When do the charges 2 and −5 bind the state (1,0,0)?

An electron in ℝ³ has H = −½Δ − 2/r_A + 5/r_B in atomic units, with A and B fixed R apart. In ξ = (r_A+r_B)/R and η = (r_B−r_A)/R, that state has axial angular momentum m = 0, one node in ξ and no node in η. We enclose the critical distance R* beyond which its energy E is negative.

Bounds are rounded outwards (lower ones down, upper ones up). Gaps and percentages come from the printed bounds, and the last table's shares are rounded down.

Far apart it is A's n = 2 parabolic state with n₁ = 1 and n₂ = 0, and E ≈ −1/2 + 5/R − 15/(2R²), whose first two terms cancel at R = 10. By scaling, a level once bound stays so as R grows. At zero energy, 2r_Ar_B·H splits into X = −∂(ξ²−1)∂ + 3Rξ and Y = −∂(1−η²)∂ − 7Rη. The state is bound exactly when X's second eigenvalue α and Y's lowest β have α + β < 0.
Put κ² = 6R and x = κ(ξ−1). Expand in Laguerre functions, f = e^(−x/2) Σ cₖLₖ(x). X is the diagonal κ(2k+1) + κ²/2 + ¼, plus D†D with D = x d/dx + ½. D†D is a sum of squares, Σ ¼[k·cₖ₋₁ − (k+1)cₖ₊₁]². On series Σ (2l+1)uₗPₗ(η) of Legendre polynomials, Y has the form Σ [(2l+1)(l²+l−7R)uₗ² + 7R(l+1)(uₗ−uₗ₊₁)²]. Dropping squares lowers every eigenvalue, setting coefficients to zero raises it, and the negative pivots of Gaussian elimination count a form's negative eigenvalues. Forms are shown rounded, but their pivots come from the exact ones.

Take κ = 6.8, so R = 578/75, and drop the squares that reach k ≥ 4 or l ≥ 6. X − 44.5 leaves a tail ≥ 40.0 and
−14.33c₀² − 0.73c₁² + 12.87c₂² + 26.47c₃² + 0.25c₁² + 0.25(c₀ − 2c₂)² + 0.25(2c₁ − 3c₃)²,
with the pivots −14.1 (c₀), 0.520 (c₁), 13.9 (c₂), 24.4 (c₃), so α ≥ 44.5. Y + 44.5 leaves a tail ≥ 32.5 and this matrix:
l | diagonal | to l+1 | pivot
0 | 44.5 | −53.95 | 44.5
1 | 139.5 | −107.9 | 74.1
2 | 252.5 | −161.8 | 95.4
3 | 395.5 | −215.8 | 121
4 | 580.5 | −269.7 | 196
5 | 495.8 | – | 124
With no negative pivot, β ≥ −44.5, so R* ≥ 578/75.

Take κ = 7.1, so R = 5041/600, and zero the coefficients with k ≥ 4 or l ≥ 6. X − 48 leaves the form
−15.45c₀² − 1.245c₁² + 12.96c₂² + 27.16c₃² + 0.25c₁² + 0.25(c₀ − 2c₂)² + 0.25(2c₁ − 3c₃)² + 0.25(3c₂)² + 0.25(4c₃)²,
with the pivots −15.2 (c₀), 0.00500 (c₁), 16.2 (c₂), −417 (c₃), so α < 48. Y + 48 leaves this matrix:
l | diagonal | to l+1 | pivot
0 | 48 | −58.81 | 48.0
1 | 150 | −117.6 | 77.9
2 | 270 | −176.4 | 92.5
3 | 420 | −235.2 | 83.4
4 | 612 | −294.1 | −51.3
5 | 858 | – | 2545
With one negative pivot, β < −48, so R* < 5041/600.

With R tuned, longer cuts close in on R*:
Laguerre terms | Legendre terms | R* ≥ | R* < | gap/R* | time
3 | 2 | 4.3 | 54.5 | 616% | 5 ms
3 | 4 | 6.39 | 9.02 | 32% | 5 ms
4 | 6 | 8.03 | 8.17 | 1.7% | 7 ms
4 | 8 | 8.1374 | 8.1434 | 0.074% | 7 ms
6 | 10 | 8.142718 | 8.142776 | 0.00071% | 8 ms
9 | 10 | 8.1427659 | 8.1427708 | 6.0×10⁻⁵% | 10 ms
The estimate 10 was 23% too large.

Past 8.14, separation at E < 0 encloses the energy:
R | E | share of −1/2, at least | large-R series
9 | [−0.0379, −0.0372] | 7.4% | −0.0370
11 | [−0.108, −0.107] | 21% | −0.107
13 | [−0.160, −0.159] | 31% | −0.160
16 | [−0.217, −0.216] | 43% | −0.217
24 | [−0.305, −0.304] | 60% | −0.305
41 | [−0.383, −0.382] | 76% | −0.383